Beyond T2 with three-electron density matrices: singlet dichlorocarbene (CCl₂) with C–Cl at 2.5 Å, (6e, 6o)

The model geometry, chosen for the singlet, is C2v, with these bond lengths in Å: each C–Cl 1.72. Angle: Cl1–C–Cl2 109°. From there C–Cl1 and C–Cl2 are set to 2.5 Å, the pieces moving rigidly. H is the Coulomb Hamiltonian of 6 electrons in the 6 natural orbitals of a ¹A₁ CASSCF/def2-SVP solution, with 17 inner orbitals (8 a₁, 2 a₂, 1 b₁, 6 b₂) kept full. This finite model is defined by its integrals in double precision, and its lower bounds say nothing about the continuum.

Orbitals (C2v labels; main atomic weights):
1 (b₁): π(C–Cl); Cl 3p 97%
2 (b₂): σ(C–Cl); Cl 3p 61%, C 2p 39%
3 (a₁): σ(C–Cl); Cl 3p 56%, C 2p 42%
4 (a₁): σ*(C–Cl); C 2p 56%, Cl 3p 40%
5 (b₂): σ*(C–Cl); C 2p 60%, Cl 3p 39%
6 (b₁): C 2pπ

The determinant Φ with occupations |222000⟩ lies at −956.2027 hartree. E is H's lowest singlet eigenvalue, in millihartree (mEh) from there, and −E will be called the correlation energy. How much of the gap that the two-electron conditions leave do the four three-electron conditions close, and which of them matter?

Energy bounds are rounded outwards (lower ones down, upper ones up). The gaps and percentages that follow come from the printed numbers, except the last sentence's shares, which are rounded to add up to 100%.

⟨H⟩ is linear in the one- and two-electron density matrices (the moments), so its minimum under conditions that every state obeys is a lower bound, here certified in interval arithmetic. The minimizing moments are called the optimum. With annihilators a, occupations n = a†a and their total N, ⟨B†B⟩ ≥ 0 for any linear combination B of monomials aa (D), a†a† (Q) or a†a (G). For aaa (T1) or a†aa (T2), the three-electron terms cancel in ⟨B†B + BB†⟩ ≥ 0. The moments are spin-invariant, and obey the sum rules ⟨X(N − 6)⟩ = ⟨XS_z⟩ = 0 for X = 1 or a†a.

Full CI (55 ¹A₁ functions) gives a state Ψ with the leading weights |222000⟩ 0.760, |211110⟩ 0.094, |220200⟩ 0.055, |202020⟩ 0.035, |200220⟩ 0.012, |220020⟩ 0.012. Ψ proves E ≤ −136.7603 and is numerically exact, so a lower bound's gap to that is its own slack. With two-electron moments alone:
conditions | E ≥ | gap | gap over −E | seconds
DQG | −143.47 | 6.7097 | 4.9% | 0.06
DQG+T1 | −141.28 | 4.5197 | 3.3% | 0.1
DQG+T1+T2 | −137.912 | 1.1517 | 0.84% | 0.3

T1 and T2 each ask only that a sum of two squares be positive. With three-electron moments as further unknowns, each square can be held positive alone: ⟨B†B⟩ ≥ 0 for B of type aaa (D3) and a†a†a† (Q3), which add up to T1, and a†aa (E3) and a†a†a (F3), which add up to T2. The sum rules, now also with X = a†a†aa, tie the 20 electron triples to the 15 pairs. The unknowns grow from 120 to 835, and the new conditions are matrices of these sizes, by spatial symmetry.
operators | a₁ | a₂ | b₁ | b₂
D3, Q3, spin 1/2 | 18 | 16 | 18 | 18
D3, Q3, spin 3/2 | 4 | 8 | 4 | 4
E3, F3, spin 1/2 | 56 | 48 | 56 | 56
E3, F3, spin 3/2 | 22 | 24 | 22 | 22

Each line below adds some of them to DQG+T1+T2. An eigenvalue is the least value of a condition's mean square over B with coefficients of norm 1, and the last column has those below −10⁻⁵ of the conditions left out, at the optimum found. That optimum is uncertified. Its three-electron moments do not enter ⟨H⟩ and need not be unique, so one violated inequality can sometimes be mended at no cost, even where the whole condition cannot.
added | E ≥ | gap over −E | share of the DQG+T1+T2 gap closed | seconds | eigenvalues
D3 and Q3 | −137.888 | 0.82% | 2.1% | 1 | E3 −0.0093, F3 −0.0092
E3 | −136.8094 | 0.036% | 96% | 1.4 | Q3 −0.00013, F3 −0.00019
F3 | −136.8060 | 0.033% | 96% | 1.4 | D3 −0.00020, E3 −0.00026
E3 and F3 | −136.7881 | 0.020% | 98% | 1.6 | –
all four | −136.7876 | 0.020% | 98% | 1.8 | –

With D3 and Q3, the optimum violates E3, for example on orbitals 2, 3 [σ(C–Cl)] and 4, 5 [σ*(C–Cl)]. Take B₁ = a†₅↓a₃↑a₂↑, B₂ = a†₂↓a₄↑a₂↑ and B₃ = a†₃↓a₅↑a₂↑.
rounded mean of | Ψ | optimum
B₁†B₁ = n₂↑n₃↑(1−n₅↓) = n₂↑n₃↑ − n₂↑n₃↑n₅↓ | 0.7655 | 0.7619
B₂†B₂ = n₂↑(1−n₂↓)n₄↑ | 0.0235 | 0.0235
B₃†B₃ = n₂↑(1−n₃↓)n₅↑ | 0.0119 | 0.0107
B₁†B₂ = n₂↑a†₂↓a†₃↑a₅↓a₄↑ | −0.1317 | −0.1334
B₁†B₃ = −n₂↑a†₃↑a†₃↓a₅↓a₅↑ | 0.0944 | 0.0906
B₂†B₃ = −n₂↑a†₃↓a†₄↑a₅↑a₂↓ | −0.0165 | −0.0152
For B = B₁ + 3B₂ − 4B₃, the last column gives ⟨B†B⟩ = 0.7619 + 9×0.0235 + 16×0.0107 − 6×0.1334 − 8×0.0906 + 24×0.0152 = −0.0158, against 0.0180 in Ψ. T2 lets this pass, because the optimum's ⟨BB†⟩ is about 0.59, which makes up for it. Imposing this 3×3 block alone gives E ≥ −137.882, closing 0.5% of the gap of that rung.

The optima can be compared with Ψ. In this selection, n with no arrow counts both spins, and S is an orbital's spin.
rounded mean of | Ψ | all four | DQG+T1+T2 | DQG
n₁ | 1.979 | 1.979 | 1.975 | 1.965
n₂ | 1.778 | 1.778 | 1.775 | 1.771
n₃ | 1.732 | 1.732 | 1.731 | 1.720
n₄ | 0.265 | 0.265 | 0.267 | 0.279
n₅ | 0.225 | 0.225 | 0.228 | 0.230
n₆ | 0.021 | 0.022 | 0.025 | 0.035
a†₄↑a†₄↓a₃↓a₃↑ | −0.228 | −0.228 | −0.230 | −0.257
a†₅↑a†₅↓a₂↓a₂↑ | −0.190 | −0.190 | −0.194 | −0.219
a†₅↑a†₅↓a₃↓a₃↑ | −0.106 | −0.106 | −0.099 | −0.089
S₂·S₃ | −0.071 | −0.071 | −0.071 | −0.062
S₁·S₆ | −0.013 | −0.014 | −0.016 | −0.022

So −136.7876 ≤ E ≤ −136.7603. The three-electron conditions divide the gap by about 1.1517/0.0273 = 42, for 6.0 times the run time. What is left is the sum of the certificate's squares in Ψ. In the one found, before rounding, F3 holds 49%, E3 holds 49% and the others 2%.